A Delsarte–Yudin test of an eigenspace embedding of the point graph of a generalized hexagon of order (5, 1) as a ground state of 1/r⁴ on S¹²⁴

N = 186 classical particles lie on the unit sphere in ℝ¹²⁵, and r is the chord between two. The energy E sums 1/r⁴ over all 17205 pairs, and E₀ is its minimum. The candidate is the vertices of the point graph of a generalized hexagon of order (5, 1), which is distance-regular with intersection array {10, 5, 5; 1, 1, 2}, projected on the eigenspace −2 of its adjacency matrix and normalized.

Bounds are rounded outwards (lower ones down, upper ones up). Unlike other decimals, differences from a bound (also as percentages) use its printed value.

A vertex has 10, 50, 125 others at graph distances 1, 2, 3. The eigenvalue equation for the inner products t_i at distance i reads 10t₁ = −2, 1 + 4t₁ + 5t₂ = −2t₁, t₁ + 4t₂ + 5t₃ = −2t₂, so they are −1/5, 1/25, −1/125. Their squares sum to 186/125 over all vertices, which confirms the dimension 186/(186/125) = 125.

With t = x·y = 1 − r²/2, a pair has f(t) = 1/(2 − 2t)². The zonal polynomials of S¹²⁴ are P₁ = t, P₂ = (125t² − 1)/124, P₃ = (127t³ − 3t)/124, P₄ = (5461t⁴ − 254t² + 1)/5208, P₅ = (5633t⁵ − 430t³ + 5t)/5208, … Decimals are calculated from unrounded values, and then rounded.
t | partners n | f | P₂ | P₃ | P₄ | P₅
−1/5 | 10 | 25/144 | 1/31 | −13/3875 | −11/135625 | 83/678125
−1/125 | 125 | 15625/63504 | −1/125 | 377/1953125 | 0.00018890 | −7.6383×10⁻⁶
1/25 | 50 | 625/2304 | −1/155 | −437/484375 | 319/2734375 | 3.3229×10⁻⁵
So E/N = ½ Σ n f = 23.02771. The candidate's structure factors S_k = 1 + Σ n P_k are S₁ = 0, S₂ = 0, S₃ = 457962/484375, S₄ = 1.0286, S₅ = 1.0019, so it's a 2-design. Any configuration's S_k are sums of squares, and for h = Σ c_k P_k,
2E/N = 186c₀ − h(1) + Σ n (f − h) + Σ_(k≥1) c_k S_k.
A bound needs h ≤ f and c₁, c₂, … ≥ 0.

Interpolating f at its own −1/5, −1/5, −1/125, −1/125, 1/25, 1/25 gives Newton coefficients 25/144, 125/432, 0.4579217, 0.6237977, 0.835191, 1.063118, and h = 0.2562331 + 0.5246639 P₁ + 0.8009483 P₂ + 1.058489 P₃ + 1.177711 P₄ + 0.9829072 P₅. It proves E₀/N ≥ 21.429, and misses the candidate by (c₃S₃ + c₄S₄ + c₅S₅)/2 ≈ 1.60.

In an ideal 2-design, the 185 partners would have Σt = −1, Σt² = 61/125. Radau quadrature puts them at −1 and the root of 2875t + 8, that is at −1, −0.0028, with weights 0.49, 184.51. Let h touch f nearby. The divided differences of f at −1, 0, 0 are
order 0: 1/16, 1/4, 1/4
order 1: 3/16, 1/2
order 2: 5/16
Newton's products expand as
t + 1 = 1 + P₁
(t + 1)t = 1/125 + P₁ + (124/125) P₂
So h = 101/400 + (1/2) P₁ + (31/100) P₂. The slack f − h = (1/16)(t + 1)t²(7 − 5t)/(1 − t)² is nonnegative on [−1, 1). Hence E₀/N ≥ (186c₀ − h(1))/2 = (186 × 101/400 − 17/16)/2, and
22.9512 ≤ E₀/N ≤ 23.0278.

These bounds differ by 0.0766, which is 11% of the 0.675 saved over random positions. Of the slack, 72.7% comes from t = −1/5, 2.2% from t = −1/125 and 25.1% from t = 1/25.

Lower degrees give 22.87 (degree 1, contacts at −0.005).